Zero-range trimers of one atom each of ¹⁷⁴Yb, ⁸⁸Sr and ⁴⁰K

One atom each of ¹⁷⁴Yb, ⁸⁸Sr and ⁴⁰K are at rest in the continuum, with orbital angular momentum L = 0. Units are such that ħ²/2m = 20/87, 5/11 and 1. The ¹⁷⁴Yb–⁸⁸Sr, ¹⁷⁴Yb–⁴⁰K and ⁸⁸Sr–⁴⁰K pairs have zero-range s-wave forces, which act only while the third particle's wave number q is below Λ = 1. The scattering length is a₁ = −30, −200, −3000, ∞, 1000, 100 or 40 for the first, with a₂ = 200 and a₃ = 30. Enclose the trimers' energies E = −B.

Bounds and ranges are rounded outwards (lower ends down, upper ends up), with λ and each entry of Schur's maximum rounded up. Percentage excesses come from the printed bounds.

Counting levels. Below the dimer threshold, the number of levels under −B equals the number of eigenvalues above 1 of the Skorniakov–Ter-Martirosian kernel K(q, q′) on 0 < q < Λ (Birman–Schwinger). With k = ħ²/2m, a pair ij and its spectator l have kinetic energy κp² + νq², where κ = kᵢ + kⱼ and ν = kₗ + kᵢkⱼ/κ, and d(q) is the pair's inverse scattering amplitude. Passing a particle k from a pair κ to a pair κ′ contributes w/(π sin φ) times the Legendre function Q₀(z) = artanh(1/z), where sin φ = k/√(κκ′) and w counts the exchanges:
¹⁷⁴Yb–⁸⁸Sr has κ ≈ 0.6844 and ν = 151/131, so d₁(q) = √(1.684q² + 1.461B) − 1/a₁;
¹⁷⁴Yb–⁴⁰K has κ = 107/87 and ν ≈ 0.6415, so d₂(q) = √(0.5216q² + (87/107)B) − 1/a₂;
⁸⁸Sr–⁴⁰K has κ = 16/11 and ν ≈ 0.5424, so d₃(q) = √(0.3729q² + (11/16)B) − 1/a₃;
w = 1 and sin φ ≈ 0.2506 give K₁₂ ≈ 1.270 Q₀[((107/87)q² + 0.6844q′² + B)/((40/87)qq′)]/√(d₁(q) d₂(q′));
w = 1 and sin φ ≈ 0.4556 give K₁₃ ≈ 0.6987 Q₀[((16/11)q² + 0.6844q′² + B)/((10/11)qq′)]/√(d₁(q) d₃(q′));
w = 1 and sin φ ≈ 0.7477 give K₂₃ ≈ 0.4257 Q₀[((16/11)q² + (107/87)q′² + B)/(2qq′)]/√(d₂(q) d₃(q′)).
K is symmetric, and its other blocks vanish. These decimals are rounded, and everything is calculated from the unrounded κ, ν and sin φ.

Scale invariance. At B = 1/a = 0 and without the cut-off, each block multiplies q^(is − 1/2) by 2w sinh(φs)/[s sin 2φ cosh(πs/2)], with q measured in units of √κ. At s = 0 these form the matrix [0, 1.0441, 1.1663; 1.0441, 0, 1.7009; 1.1663, 1.7009, 0], whose top eigenvalue is at most λ = 2.631. It falls to 1 at s₀ ∈ [1.08943, 1.08944], so when every a is infinite there is an Efimov tower, with energy ratios tending to exp(2π/s₀) ≈ 319.7. Since Q₀ is positive and falls as B grows, Schur's test rules out levels below −B if d(q) ≥ λq√(ν/κ) for all q < Λ. Take a₁ = 40, where the threshold is at B ≈ 0.001616. The worst q is Λ, so B ≤ max of κ(λΛ√(ν/κ) + 1/a)² − νΛ², that is of 6.95, 3.83 and 3.37.

Sharper tests. A trace of K² or K⁴ below 1 also excludes levels. For two-sided bounds, K is interpolated at n Gauss points on each of about 6 panels (more at shallower depths). Analyticity bounds the error in the Hilbert–Schmidt norm by a δ ∝ 3⁻ⁿ, and no eigenvalue moves by more. For the lowest level:
test | B ≥ | B ≤ | its excess over the best lower bound | time
Schur's test | – | 6.95 | 12859% | <0.01 s
tr K² < 1 | – | 0.105 | 96% | 0.1 s
tr K⁴ < 1 | – | 0.0622 | 16% | 0.1 s
n = 7, δ ≈ 0.079 | 0.027 | 0.075 | 40% | 0.2 s
n = 10, δ ≈ 0.0029 | 0.0529 | 0.0543 | 1.3% | 0.2 s
n = 14, δ ≈ 3.6×10⁻⁵ | 0.053620 | 0.053638 | 0.017% | 0.2 s
n = 19, δ ≈ 1.5×10⁻⁷ | 0.05362913 | 0.05362930 | 0.00032% | 0.3 s
At that level K's largest eigenvalues in size are about 1.000, −0.659, −0.343, 0.177 and −0.128; all but the 1 are slack in the traces. The leading eigenvector is 26% ¹⁷⁴Yb–⁸⁸Sr, 36% ¹⁷⁴Yb–⁴⁰K and 38% ⁸⁸Sr–⁴⁰K. As the depth below threshold shrinks, the three highest eigenvalues rise (uncertified; the trace runs over all, unrounded):
depth | first | second | third | tr K²
5 | 0.0336 | 0.00013 | 9.8×10⁻⁷ | 0.001752
0.5 | 0.3411 | 0.0178 | 0.00136 | 0.1806
0.05 | 1.012 | 0.1816 | 0.0361 | 1.643
0.005 | 1.609 | 0.5107 | 0.1555 | 4.489
0.0005 | 2.011 | 0.8105 | 0.2928 | 7.558
5×10⁻⁶ | 2.259 | 0.9873 | 0.3749 | 10.00
5×10⁻⁸ | 2.286 | 1.005 | 0.3828 | 10.29

The spectrum, with n = 19 (14 for the last column) and up to five levels. Depths are measured from the threshold.
a₁ | threshold B | depths of the levels | any other is shallower than
−30 | 0.001616 | [0.04744, 0.04745] | 2×10⁻⁷
−200 | 0.001616 | [0.04956, 0.04957] | 2×10⁻⁷
−3000 | 0.001616 | [0.04992, 0.04993] | 2×10⁻⁷
∞ | 0.001616 | [0.04995, 0.04996] | 2×10⁻⁷
1000 | 0.001616 | [0.05003, 0.05004] | 2×10⁻⁷
100 | 0.001616 | [0.05075, 0.05076] | 2×10⁻⁷
40 | 0.001616 | [0.05201, 0.05202]; [6.077×10⁻⁷, 6.082×10⁻⁷] | 2×10⁻⁷